Certified bond orders and spin correlations of 1,3,5-trivinylbenzene in the Hubbard model

The molecule is C₁₂H₁₂, with the SMILES C=Cc1cc(C=C)cc(C=C)c1. Its 12 carbons, numbered in that order, have one π orbital each, and the 12 bonds are 1–2–…–7, 8–9–10–11, 3–12, 5–8 and 9–12. The Hamiltonian is H = −Σ tᵢⱼhᵢⱼ + U Σ nᵢ↑nᵢ↓, where hᵢⱼ = Σσ (c†ᵢσ cⱼσ + h.c.) hops along a bond. The hopping tᵢⱼ is 1.1 on 1–2, 6–7 and 10–11, 0.9 on 2–3, 5–6 and 9–10, and 1 on the other bonds, with U = 3.

Consider the lowest state of this finite lattice model with 12 π electrons and total spin S = Sᶻ = 0, or the equal mixture if there are several. We bound its expectation values of nine local operators X, such as h₁₂, n₁↑n₁↓ and S₁·S₂. A bond's order is ⟨hᵢⱼ⟩/2.

Bounds are rounded outwards (lower ones down, upper ones up). Ratios and percentages come from the printed numbers.

The Hückel levels are ±2.250, ±1.595 (twice), ±0.978 and ±0.690 (twice), so 12 free electrons close a shell below a gap of 1.380. A Lanczos vector of spin 0 over 853,776 determinants shows that the lowest singlet has ⟨H⟩ ≤ −8.6971, against −7.1615 for the best determinant found, a correlation energy of 1.5356. So that singlet's ⟨X⟩ lies between the least and greatest values over all moments that obey its ceiling on ⟨H⟩, make ⟨A†B⟩ a positive semidefinite matrix, and have ⟨A†Z⟩ = 0 for Z = Σnᵢ − 12 and the total Sᶻ and S⁺. They are also invariant under spin rotations, particle–hole conjugation and the six permutations of the atoms that preserve H. A and B run over 1, cᵢσ, nᵢ, nᵢ↑nᵢ↓, cᵢ↑cᵢ↓ and the spins Sᵢ and the families below, together with adjoints, spin-rotated images and i ↔ j.

level | added | moments | ⟨H⟩ ≥ | room under the ceiling | room/correlation energy | seconds for all X
1 | nᵢ↓cᵢ↑ on the 12 atoms | 96 | −9.3345 | 0.6374 | 42% | 1.2
2 | Sᶻᵢcⱼ↑ + S⁻ᵢcⱼ↓ on the 12 bonds; Sᶻᵢcₖ↑ + S⁻ᵢcₖ↓ on the 15 pairs i, k two bonds apart | 296 | −8.8483 | 0.1512 | 9.8% | 3.5
3 | nᵢcⱼ↑ on the 12 bonds; c†ⱼ↓cᵢ↑cᵢ↓ on the 12 bonds; c†ᵢσ cⱼσ′ and cᵢσ cⱼσ′ on the 12 bonds; the spin-½ parts of c†cc, one factor per atom, on the 15 connected triples | 1502 | −8.7472 | 0.0501 | 3.3% | 85
4 | stationarity conditions, ⟨[H, A†B]⟩ = 0, true of any eigenstate, for A and B of the form cᵢ↑ or nᵢ↓cᵢ↑ | 1502 | −8.7421 | 0.0450 | 2.9% | 71

Each end of each interval on ⟨X⟩ has its own verified certificate.

X | free electrons | level 1 | level 2 | level 3 | level 4 | symmetry-averaged trial state
h₁₂ | 1.866 | [0.91, 1.88] | [1.30, 1.77] | [1.428, 1.694] | [1.531, 1.603] | 1.585
h₂₃ | 0.711 | [0.18, 1.28] | [0.36, 0.92] | [0.459, 0.779] | [0.540, 0.669] | 0.596
h₃₄ | 1.253 | [0.74, 1.28] | [0.96, 1.23] | [1.031, 1.186] | [1.078, 1.155] | 1.127
h₁₂ − h₂₃ | 1.155 | [−0.20, 1.57] | [0.48, 1.33] | [0.702, 1.186] | [0.865, 1.062] | 0.989
n₁↑n₁↓ | 0.250 | [0.029, 0.199] | [0.071, 0.157] | [0.0881, 0.1379] | [0.1083, 0.1161] | 0.1132
n₃↑n₃↓ | 0.250 | [0.063, 0.231] | [0.111, 0.195] | [0.1285, 0.1804] | [0.1440, 0.1672] | 0.1583
S₁·S₂ | −0.326 | [−0.69, 0.69] | [−0.595, −0.426] | [−0.568, −0.473] | [−0.539, −0.503] | −0.528
S₂·S₃ | −0.047 | [−0.65, 0.65] | [−0.21, 0.02] | [−0.150, −0.025] | [−0.119, −0.043] | −0.074
S₄·S₈ | 0.000 | [−0.35, 0.69] | [−0.09, 0.13] | [0.010, 0.108] | [0.017, 0.103] | 0.067

Level 1 proves that the interaction lowers ⟨n₁↑n₁↓⟩ and that the interaction lowers ⟨n₃↑n₃↓⟩. Level 2 proves that bond 1–2 has a higher order than 2–3 and that the interaction lowers ⟨S₁·S₂⟩. Level 3 proves that the spins on atoms 4 and 8 are ferromagnetically correlated. Subtracting level 4's intervals of h₁₂ and h₂₃ would give [0.862, 1.063], 1.02 times as wide as bounding the difference itself. Stationarity narrows the intervals by 12% for S₄·S₈ up to 84% for n₁↑n₁↓.

A worse trial state raises the ceiling. At level 3 the interval for h₂₃ then grows like this:

ceiling raised by | room | interval | width/√room
0 | 0.0501 | [0.459, 0.779] | 1.4
0.05 | 0.1001 | [0.394, 0.845] | 1.4
0.2 | 0.2501 | [0.267, 0.976] | 1.4
0.8 | 0.8501 | [−0.016, 1.269] | 1.4

From the first row to the third, the width goes as the room to the power 0.49, near the ½ expected if the least energy at fixed ⟨X⟩ is quadratic in ⟨X⟩.